Frustrating spins 1 on a tetrahedron with a dangling site on each vertex

All 8 sites have spin s = 1. H = Σ J Sᵢ·Sⱼ over 10 bonds:
J = 3 on 1–2, 1–3, 1–4
J = −1 on 1–5, 2–6, 3–7, 4–8
J = x on 2–3, 2–4, 3–4
As x rises from 0, bound the first point x* at which the ground state's total spin changes.

Bounds are rounded outwards (lower ones down, upper ones up), and the intercepts and slopes of the states' lines are rounded up. Percentages come from the printed bounds.

Write H = A + xB. For x ≤ 0, Lieb–Mattis applies to the sublattices {1,5} and {2,3,4,6,7,8}, of spins 2×1 = 2 and 6×1 = 6, so S = 4. Let E be the lowest energy with S = 4, and F that of the other 8 sectors. Certified diagonalization (<0.1 s) gives, at x = 0:
S | multiplets | energy ≥ | slope ⟨B⟩ ≤
0 | 91 | −12.603 | 2.011
1 | 232 | −13.634 | 2.425
2 | 280 | −14.313 | 2.600
3 | 238 | −14.994 | 2.798
4 | 154 | −15.631 | 3.000
5 | 76 | −15.009 | 3.000
6 | 28 | −14.151 | 3.000
7 | 7 | −6.083 | 3.001
The one sector left out has energy ≥ 4.999.

Split B into solvable pieces, with S(…) summing spins:
  0.5 S(2,3,4)² ≥ 0
Subtract the squares' s(s+1) terms, 1.5×2 = 3. So B ≥ −3. By Weyl, F ≥ −15.009 − 3x while E's state at x = 0 gives E ≤ −15.63 + 3x, so x* ≥ 0.621/6 ≥ 0.103.

E and F are concave, so they lie above their chords and below their states' lines ⟨A⟩ + x⟨B⟩. The spin holds while one of E's lines is under F's chords, and has changed once one of F's lines is under E's chords. A coarse scan first finds the spin changed at x = 1.5, so start there.
x = 1.5: E ≥ −11.457 with line −12.371 + 0.611x, and F ≥ −12.162 (S = 2) with line −12.222 + 0.041x.
  −15.63 + 3x minus F's chord is −0.621 at 0 and 1.032 at 1.5, so x* ≥ 1.5×0.621/1.653 ≥ 0.56.
  −12.222 + 0.041x minus E's chord is 3.409 at 0 and −0.7035 at 1.5, so x* ≤ 1.5×3.409/4.1125 ≤ 1.25.
x = 1: E ≥ −12.632 with line −15.63 + 3x, and F ≥ −12.556 (S = 3) with line −14.282 + 1.727x.
  [0, 1] is safe: at worst, at 1, −12.630 < −12.556.
  −15.63 + 3x minus F's chord is −0.074 at 1 and 1.032 at 1.5, so x* ≥ 1 + 0.5×0.074/1.106 ≥ 1.033.
  −14.282 + 1.727x minus E's chord is 0.077 at 1 and −0.2345 at 1.5, so x* ≤ 1 + 0.5×0.077/0.3115 ≤ 1.124.
x = 1.15: E ≥ −12.182 with line −15.63 + 3x, and F ≥ −12.323 (S = 3) with line −13.9 + 1.372x.
  −15.63 + 3x minus F's chord is −0.074 at 1 and 0.143 at 1.15, so x* ≥ 1 + 0.15×0.074/0.217 ≥ 1.0511.
  −14.282 + 1.727x minus E's chord is 0.077 at 1 and −0.11395 at 1.15, so x* ≤ 1 + 0.15×0.077/0.19095 ≤ 1.0605.
x = 1.055: E ≥ −12.4661 with line −15.6308 + 2.9998x, and F ≥ −12.4637 (S = 3) with line −14.1499 + 1.5984x.
  [1, 1.055] is safe: at worst, at 1.055, −12.466 < −12.464.
  −15.6308 + 2.9998x minus F's chord is −0.002311 at 1.055 and 0.14197 at 1.15, so x* ≥ 1.055 + 0.095×0.002311/0.144281 ≥ 1.0565.
  −14.1499 + 1.5984x minus E's chord is 0.002512 at 1.055 and −0.12974 at 1.15, so x* ≤ 1.055 + 0.095×0.002512/0.132252 ≤ 1.0569.

So 1.0565 ≤ x* ≤ 1.0569. The width is 0.038% of the lower end, and Weyl's bound reached 9.7% of that end. To first order in x, S = 0 would cross at (−12.603 + 15.631)/(3 − 2.011) ≈ 3.06. Classical spins start to cant near 1.00. Further diagonalization finds a ground state with S = 3 at x = 1.06; S = 2 at x = 1.5; S = 0 at x = 2, 3 and 5; S = 2 at x = 10.